Exactly solvable pieces for the spin-1 Heisenberg model on a six-coordinated tetragonal net, J = (1/4, 1)

Spins 1 sit on an infinite six-coordinated tetragonal net. Its 3D cell has four sites (A1 to A4), and A1(0,0,1) is A1 shifted by (0,0,1) cells. Each cell's twelve bonds form two symmetry classes:
class 1, J₁ = 1/4: A1–A1(0,0,1), A2–A2(0,0,1), A3–A3(0,0,1), A4–A4(0,0,1) (making chains)
class 2, J₂ = 1: A1–A2, A1–A2(0,1,2), A1–A3, A1–A3(1,0,1), A2–A4, A2–A4(1,0,−2), A3–A4, A3–A4(0,1,−1) (making separate nets)
H = Σ J Sᵢ·Sⱼ counts each bond once, with ħ = 1. Bound the ground-state energy per site, e.

Decimal bounds are rounded outwards (lower ones down, upper ones up). Gaps and percentages come from the printed numbers.

Let cₖ be the mean of ⟨S·S⟩ over class k. The classes have 1 and 2 bonds per site, so e = (1/4)c₁ + 2c₂. An operator inequality on a small piece, averaged over its symmetry copies, constrains c₁ and c₂ in any state. Minimizing e under such constraints gives a lower bound. A piece's sites are numbered as listed, and a sum of spins shares its letter with its quantum number.

Single bonds allow −2 ≤ c₁, c₂ ≤ 1, so e ≥ −9/2, with the optimum c = (−2, −2).

Stars.
(a) On the four-arm star {A1, A2, A3, A3(1,0,1), A2(0,1,2)}, K = S₂+S₃+S₄+S₅ and T = S₁+K give S₁·K = (1/2)T(T+1) − (1/2)K(K+1) − 1, with minimum −5 at (K, T) = (4, 3) (next −4 at (3, 2), then −3 at (2, 1)). Its four bonds of class 2 give 4c₂ ≥ −5, which the last optimum's −8 violates.
(b) On the six-arm star {A1, A2, A3, A1(0,0,1), A1(0,0,−1), A3(1,0,1), A2(0,1,2)}, K = S₂+…+S₇ and T = S₁+K give S₁·K = (1/2)T(T+1) − (1/2)K(K+1) − 1, with minimum −7 at (K, T) = (6, 5) (next −6 at (5, 4), then −5 at (4, 3)). Its bonds 1–4, 1–5 (class 1) and 1–2, 1–3, 1–6, 1–7 (class 2) give 2c₁ + 4c₂ ≥ −7, which the last optimum's −12 violates.
By (a) and (b), e = (3/8)(4c₂) + (1/8)(2c₁ + 4c₂) ≥ −15/8 − 7/8 = −11/4, now at c = (−1, −5/4).

Complete multipartite pieces.
(c) On the square {A1, A4, A2, A3} (opposite corners first), K = S₁+S₂, L = S₃+S₄ and T = K+L give K·L = (1/2)T(T+1) − (1/2)L(L+1) − (1/2)K(K+1), with minimum −6 at (K, L, T) = (2, 2, 0) (next −5 at (2, 2, 1)). Its four bonds of class 2 give 4c₂ ≥ −6, which the last optimum's −5 satisfies.
They gain nothing, as c = (−1, −5/4) still satisfies both inequalities kept for these pieces. The other is 2c₁ + 2c₂ ≥ −6, from equal weights on the square {A1, A2(0,0,1), A2, A1(0,0,1)} (opposite corners first).

Trial states give upper bounds.
Point the spins in a plane, with A1 at 0°, A2 at 170°, A3 at 170°, A4 at 355°, and turn them by 245°, 115° and 130° per cell along the three axes. Then c₁ = cos 130° and c₂ = (1/2)cos 170° + (1/2)cos 175°, so e ≤ −2.1416.
Put A2 and A3 down and A1 and A4 up in every cell. Then 0 of 4 and 8 of 8 bonds are antiparallel, so c = (1, −1) and e ≤ −7/4 = −1.75.
On each antiparallel bond, with i up and j down, now apply exp(−2iθ SˣᵢSʸⱼ), and write s = sin θ, u = cos θ. These gates commute, and a partner of spin S shortens a site's mean spin by u^(2S). Summing 2S over a site's partners gives m = 8. With g = uᵐ⁻¹, a gated bond's ⟨S·S⟩ is multiplied by gᵢgⱼ + s(gᵢ + gⱼ), and any other's by u^(2S) for each partner that its ends don't share:
  c₁ = u¹⁶
  c₂ = −u¹⁴ − 2su⁷
At s = 0.15, c ≈ (0.83355, −1.12977) and e ≤ −2.0511.
Or isolate the square {A1, A4, A2, A3}, repeated in every cell. Rotation-averaged ground states make all other bonds vanish. On {A1, A4, A2, A3}, the levels are those of (c). So e ≤ (−6)/4 = −3/2 = −1.5.

Each row keeps the pieces above it, except in the last column. Gaps run from the exact fractions above to the −2.1416 of the coplanar state, relative to its magnitude.
pieces added | inequalities kept for these pieces (the strongest for each left side) | e ≥ | gap | e ≥ from these and single bonds
single bonds | 4 | −4.5000 | 110% | −4.5000
stars | 6 | −2.7500 | 28% | −2.7500
complete multipartite pieces | 2 | −2.7500 | 28% | −3.3750
The last column also rests on:
  for complete multipartite pieces, e = (7/16)(4c₂) + (1/8)(2c₁ + 2c₂) ≥ −21/8 − 3/4 = −27/8
Of the inequalities kept in all rows together, four aren't printed above, as no bound in the table needs them.

So −2.7500 ≤ e ≤ −2.1416. The coplanar state, with c ≈ (−0.64279, −0.99050), leaves slack 1.0380 in (a) and 1.7524 in (b). Multiplied by 3/8 and 1/8, that is 64% and 36% of the gap of 0.6084. With e ≤ −2.1416, single bonds and the lettered inequalities force c₁ ≥ −1.812; −1.250 ≤ c₂ ≤ −0.844.

Varying J₁ alone also uses:
  2c₁ + 2c₂ ≥ −5, from equal weights on the four-arm star {A1, A2, A3, A1(0,0,1), A1(0,0,−1)}
The bound is then a broken line:
J₁ | optimal c | e ≥
0 to 1 | (−1, −5/4) | −5/2 − J₁
1 to 2 | (−3/2, −1) | −2 − (3/2)J₁